Building the Kantorovich potential of four electrons on 7 sites of a triangular lattice

A finite lattice model has four electrons, at most two per site. Along two unit vectors at 60°, the sites are A (2,0), B (1,1), C (2,1), D (0,2), E (1,2), F (0,3), G (1,3):

    A
   B C
  D E
   F G

The Coulomb pair energy 100/r is rounded to w = 100, 58, 50, 38 at squared distances r² = 1, 3, 4, 7. A pair on one site has w = 200. The mean occupations are ρ = A 0.2, B 0.3, C 0.4, D 0.4, E 0.6, F 0.6, G 1.5. A plan is a mixture of configurations (lists of occupied sites) with these means, and V is the least mean repulsion of any plan. No quantum state with these occupations has less.

The pair energies are
    A   B   C   D   E   F   G
A 200 100 100  50  58  38  38
B     200 100 100 100  58  50
C         200  58 100  50  58
D             200 100 100  58
E                 200 100 100
F                     200 100
G                         200

Given any potential u on the sites, call a configuration's repulsion minus its sum of u its net energy. If c is the lowest of the 161 net energies, averaging gives V ≥ c + Σ u_i ρ_i. Start from the Hartree potential Σ_j w_ij ρ_j, rounded: u = A 245, B 330, C 330, D 350, E 452, F 415, G 489. The lowest are BEFG, CEFG, with c = 508 − 330 − 452 − 415 − 489 = −1178, so V ≥ −1178 + 1673.7 = 495.7.

If every lowest configuration has at most k electrons in a set S, but ρ(S) > k, raising u on S by δ gains δ(ρ(S) − k), until a fuller configuration ties. Each step scans many sets for an S with a large gain. It lists the configurations that are lowest, then one that ties with them soonest and its present net energy.
1. S = AG has ρ = 1.7 but gets 1 from BEFG, CEFG. CDGG has 2 there, at 490 − 330 − 350 − 489 − 489 = −1168, so δ = 10. Now u = (255, 330, 330, 350, 452, 415, 499), c = −1188, V ≥ 502.7.
2. S = EG has ρ = 2.1 but gets 2 from BEFG, CDGG, CEFG. DEGG has 3 there, at 616 − 350 − 452 − 499 − 499 = −1184, so δ = 4. Now u = (255, 330, 330, 350, 456, 415, 503), c = −1196, V ≥ 503.1.
3. S = FG has ρ = 2.1 but gets 2 from BEFG, CDGG, CEFG, DEGG. BFGG has 3 there, at 558 − 330 − 415 − 503 − 503 = −1193, so δ = 3. Now u = (255, 330, 330, 350, 456, 418, 506), c = −1202, V ≥ 503.4.
4. S = A has ρ = 0.2 but gets none from BEFG, BFGG, CDGG, CEFG, DEGG. AEFG has 1 there, at 434 − 255 − 456 − 418 − 506 = −1201, so δ = 1. Now u = (256, 330, 330, 350, 456, 418, 506), c = −1202, V ≥ 503.6.

The lowest configurations can now be mixed into ρ, and such a plan attains the bound:
probability | configuration | repulsion | sum of u
0.3 | CDGG | 58 + 58 + 58 + 58 + 58 + 200 = 490 | 1692
0.2 | AEFG | 58 + 38 + 38 + 100 + 100 + 100 = 434 | 1636
0.2 | BEFG | 100 + 58 + 50 + 100 + 100 + 100 = 508 | 1710
0.1 | BFGG | 58 + 50 + 50 + 100 + 100 + 200 = 558 | 1760
0.1 | CEFG | 100 + 50 + 58 + 100 + 100 + 100 = 508 | 1710
0.1 | DEGG | 100 + 58 + 58 + 100 + 100 + 200 = 616 | 1818
Hence V = 0.3·490 + 0.2·434 + 0.2·508 + 0.1·558 + 0.1·508 + 0.1·616 = 503.6, which is 333.14 below the mean field, ½Σ_ij w_ij ρ_i ρ_j = 836.74. Relative to that 333.14, the gap was 2.4% initially, 0.27% after step 1, 0.15% after step 2 and 0.060% after step 3.

A state with this density exceeds V by its mean net energy above c. The next configurations are BEGG (4 above), CFGG (8 above), AEGG (12 above), EFGG (16 above), CEGG (20 above) and CDFG (22 above). So any state with this density, quantum or classical, whose repulsion is at most 504 has at least 90% of its probability on the six lowest ones.